Laser alignment of sulfuryl chloride at 20 GW/cm²

Treat sulfuryl chloride (SMILES O=S(=O)(Cl)Cl) as a rigid rotor with polarizabilities 10.64, 8.92 and 7.53 Å³ along its principal axes of inertia a, b and c (B3LYP/def2-SVPD), in a linearly polarized, nonresonant laser. With no angular momentum about the polarization, a state is a function of the polarization's direction n = (x, y, z) in that frame. In GHz, with L = −i n×∇ on the unit sphere, rounded rotational constants, a coupling of 0.3163 per Å³·GW/cm² and an isotropic shift dropped,

H = 3.25 L_x² + 2.2 L_y² + 1.79 L_z² − 19.7x² − 8.8y².

Ignoring nuclear spin, bound the ground level E, the distance δ to the lowest level that is odd under n → −n, and the alignment ⟨x²⟩. All claims are about this model, not about experiment.

Bounds, including derived ones, are rounded outwards (lower ones down, upper ones up). Percentages come from the printed numbers.

Write X = x², Y = y² and Z = z², so that X + Y + Z = 1. Since ‖(iL_x − w·yz)ψ‖² ≥ 0, L_x² ≥ w(Z − Y) − w²YZ for any real w, and cyclically for the other axes. The choices w = (−0.526, 2.295, −1.835) give

3.25 L_x² ≥ −1.7095(Z − Y) − 0.899197YZ,
2.2 L_y² ≥ 5.049(X − Z) − 11.587455ZX,
1.79 L_z² ≥ −3.28465(Y − X) − 6.02733275XY,

so H ≥ U ≈ −11.3664X − 10.3752Y − 6.7585Z − 0.8992YZ − 11.5875ZX − 6.0273XY. A quadratic on a triangle is lowest at a corner, or at a stationary point of an edge or of the inside. The corners give −11.3664, −10.3752 and −6.7585, and the stationary points −12.4174 at (0.699, 0, 0.301) and −12.4183 at (0.582, 0.418, 0). Hence E ≥ −12.419, where the potential alone gives −19.7.

The table shows what each square is worth, with the other w's optimized again. If the w's add to zero, U is the local energy of the exponential of a quadratic form, as in Barta's method. Slack is the distance to the best upper bound below, −11.53673217, relative to the zero-point energy 8.16.

choice | bound | slack
all three free | −12.419 | 11%
sum zero: (−0.492, 2.3, −1.808) | −12.425 | 11%
without 3.25 L_x² | −12.56 | 13%
without 2.2 L_y² | −14.87 | 41%
without 1.79 L_z² | −13.88 | 29%

Here the third free parameter gains almost nothing over Barta's form.

From above, |x|² has ⟨x²⟩ = 5/7 and energy 3.99·4/3 − 19.7·5/7 − 8.8/7, so E ≤ −10.008, too high by 19% of the zero-point energy. To converge, keep the spherical harmonics of one parity up to degree J (Ritz's upper bound), and among the rest replace the potential by −19.7. That lowers H and leaves only degree J + 2 coupled, while higher degrees lie above 1.79(J + 4)(J + 5) − 19.7.

J (even, odd) | E | odd level | δ | time
0, 1 | [−13.5, −9.5] | [−10.8, −9.5] | [−1.3, 4.0] | 10 ms
2, 3 | [−11.553, −11.474] | [−10.358, −10.346] | [1.116, 1.207] | 10 ms
4, 5 | [−11.53677, −11.53641] | [−10.355631, −10.355605] | [1.18077, 1.18117] | 10 ms
6, 7 | [−11.53673265, −11.53673217] | [−10.355628875, −10.355628852] | [1.18110, 1.18111] | 20 ms

This passes the three squares at J = 2. Without the laser δ would be 3.99, so it is now 0.30 of that. E is concave in the coefficient 19.7 of −x², with slope −⟨x²⟩. It is at least −11.42144 at 19.5 and −11.65263 at 19.9, and at most −11.53673 midway. So (−11.42144 + 11.53673)/0.2 ≤ ⟨x²⟩ ≤ (−11.53673 + 11.65263)/0.2, and the a axis of sulfuryl chloride has 0.5764 ≤ ⟨x²⟩ ≤ 0.5795. The last Ritz state has means (0.578, 0.233, 0.189) for (X, Y, Z), uncertified.

Gaps and ratios use the printed bounds unless stated. Intermediate decimals and uncertified values are each rounded from full precision.